Sturmian bounds for H₈⁷⁺ as a piece of the face-centred cubic lattice

Nuclei 1–8, each of charge 1, are fixed at (0,3,1), (1,0,1), (1,1,0), (1,2,1), (2,0,0), (2,2,0), (3,1,0) and (3,2,1), in units of 1.5/√2. An electron in ℝ³, at distances r₁, …, r₈ from them, has H = −½Δ − 1/r₁ − … − 1/r₈ in atomic units. We enclose its ground energy E.

Bounds are rounded outwards (lower ones down, upper ones up), and the ratios Mv/v up for E's lower bound and down for its upper one. Gaps and percentages of −E come from the printed bounds.

The point group Cs makes the sites within {2,8}, {3,6} and {5,7} equivalent. The table gives the distances Rᵢⱼ, the potential of the other charges Zⱼ, and ⟨H⟩ (rounded up) in each nucleus's own 1s orbital. Distances, overlaps and matrices are shown rounded, but used unrounded.
site | to 1 | to 2 | to 3 | to 4 | to 5 | to 6 | to 7 | to 8 | Σ Zⱼ/Rᵢⱼ | 1s energy
1 | 0 | 3.35 | 2.60 | 1.5 | 3.97 | 2.60 | 3.97 | 3.35 | 2.54 | −2.93
2 | 3.35 | 0 | 1.5 | 2.12 | 1.5 | 2.60 | 2.60 | 3 | 3.21 | −3.49
3 | 2.60 | 1.5 | 0 | 1.5 | 1.5 | 1.5 | 2.12 | 2.60 | 3.91 | −4.03
4 | 1.5 | 2.12 | 1.5 | 0 | 2.60 | 1.5 | 2.60 | 2.12 | 3.71 | −3.90
5 | 3.97 | 1.5 | 1.5 | 2.60 | 0 | 2.12 | 1.5 | 2.60 | 3.49 | −3.70
Site 3 gives E ≤ −4.03, and merging all 8 units of charge gives E ≥ −32.

In the inner product of −½Δ + k²/2, k/rᵢ = Σₙ Pᵢₙ/n, where Pᵢₙ projects on the n² Sturmians of shell n about site i (hydrogen orbitals, all with exponent k). So H ≥ −k²/2 exactly when K = Σ ZᵢPᵢₙ/n is at most k (Birman–Schwinger). Past shell N, replacing 1/n by 1/(N+1) raises K and gives a lower bound on E, while replacing it by 0 gives an upper bound. As Σₙ Pᵢₙ = 1, either leaves a finite matrix.

For N = 1, K ≤ 4 + ½Σ ZᵢPᵢ₁, and that sum's nonzero eigenvalues are those of Mᵢⱼ = S(Rᵢⱼ)Zⱼ, with the overlap S(R) = (1+kR)e^(−kR). For a positive v, the top one lies between the least and greatest (Mv)ᵢ/vᵢ (Collatz–Wielandt). At k = 4.6, S(1.5) = 0.0080, S(2.12) = 0.00062 and the rest are under 0.0005. With v = 1 the greatest ratio is 1.033. So K ≤ 4 + 1.033/2 ≤ 4.6, and E ≥ −10.58.
For the upper bound, K ≥ Σ ZᵢPᵢ₁. At k = 1.85, S(1.5) = 0.235, S(2.12) = 0.097, S(2.60) = 0.047, S(3) = 0.025, S(3.35) = 0.015 and S(3.97) = 0.0054. Here are M, with its columns summed over equivalent sites, and a v:
M | 1 | 2,8 | 3,6 | 4 | 5,7 | v | Mv/v
1 | 1 | 0.029 | 0.095 | 0.235 | 0.011 | 1 | 2.546
2 | 0.015 | 1.025 | 0.283 | 0.097 | 0.283 | 3 | 2.008
3 | 0.047 | 0.283 | 1.235 | 0.235 | 0.333 | 5 | 1.868
4 | 0.235 | 0.195 | 0.471 | 1 | 0.095 | 4 | 1.888
5 | 0.005 | 0.283 | 0.333 | 0.047 | 1.235 | 4 | 1.912
So K reaches 1.868 ≥ 1.85, and E ≤ −1.71125.

More shells, with k tuned, give these bounds in interval arithmetic. Only functions invariant under Cs are needed, as the ground state is positive.
N | functions | tail 8/(N+1) | lower | upper | gap/(−E) | time
1 | 5 | 4 | −10.2 | −1.7 | 180% | 40 ms
2 | 23 | 8/3 | −5.98 | −2.85 | 66% | 40 ms
3 | 62 | 2 | −5.02 | −3.77 | 27% | 40 ms
4 | 130 | 8/5 | −4.81 | −4.32 | 10% | 50 ms
6 | 385 | 8/7 | −4.739 | −4.673 | 1.4% | 0.2 s
8 | 852 | 8/9 | −4.729 | −4.710 | 0.40% | 0.9 s
10 | 1595 | 8/11 | −4.7255 | −4.7161 | 0.20% | 3.0 s
From N = 6 to 10 the gap falls like N^−3.8. The upper bound passes site 3's −4.03 by N = 4. An uncertified Ritz calculation in 380 Gaussians gives −4.7221.

A cut only misprices the weight beyond it. Here, uncertified, are the N = 10 trial state's weights ⟨Pᵢₙ⟩ in percent, the Gaussians' ⟨1/rᵢ⟩ = −∂E/∂Zᵢ, and the same derivative of the N = 2 lower bound.
site | n=1 | 2 | 3 | 4 | 5 | 6 | 7 | n>7 | ⟨1/rᵢ⟩ | at N=2
1 | 0.2 | 1.9 | 8.5 | 21.5 | 30.3 | 23.4 | 9.3 | 4.9 | 0.385 | 0.987
2 | 3.7 | 13.7 | 29.2 | 31.3 | 15.7 | 3.9 | 0.9 | 1.6 | 0.586 | 1.14
3 | 21.5 | 35.3 | 29.2 | 10.9 | 1.8 | 0.5 | 0.2 | 0.6 | 0.951 | 1.50
4 | 11.4 | 25.3 | 33.9 | 21.9 | 5.2 | 1.0 | 0.4 | 0.9 | 0.768 | 1.25
5 | 7.6 | 20.6 | 32.5 | 26.1 | 9.7 | 1.8 | 0.5 | 1.2 | 0.687 | 1.27
So ⟨−½Δ⟩ ≈ −4.722 + 0.385 + 2×0.586 + 2×0.951 + 0.768 + 2×0.687 ≈ 0.88. Cutting only some sites from 8 shells to 2 drops the lower bound from −4.729 to −4.984 for {1} (5.4% of −E), −4.979 for {2,8} (5.3%), −4.935 for {5,7} (4.4%), −4.796 for {3,6} (1.4%) and −4.796 for {4} (1.4%).

Multiplying every length by t, at N = 8, with the nuclear repulsion U ≥ 13.73/t:
t | E | gap/(−E) | E + U at least
0.25 | [−12.9661, −12.9585] | 0.059% | 41.9
0.5 | [−8.098, −8.086] | 0.15% | 19.3
0.75 | [−5.950, −5.935] | 0.25% | 12.3
1 | [−4.729, −4.710] | 0.40% | 9.00
1.25 | [−3.939, −3.914] | 0.64% | 7.04
1.5 | [−3.386, −3.353] | 0.98% | 5.76
2 | [−2.666, −2.607] | 2.3% | 4.19
E rises with t (Lieb–Simon), so each row's lower bound holds out to the next, starting from −32 at t = 0. That keeps E + U above hydrogen's −0.5 for all t ≤ 2.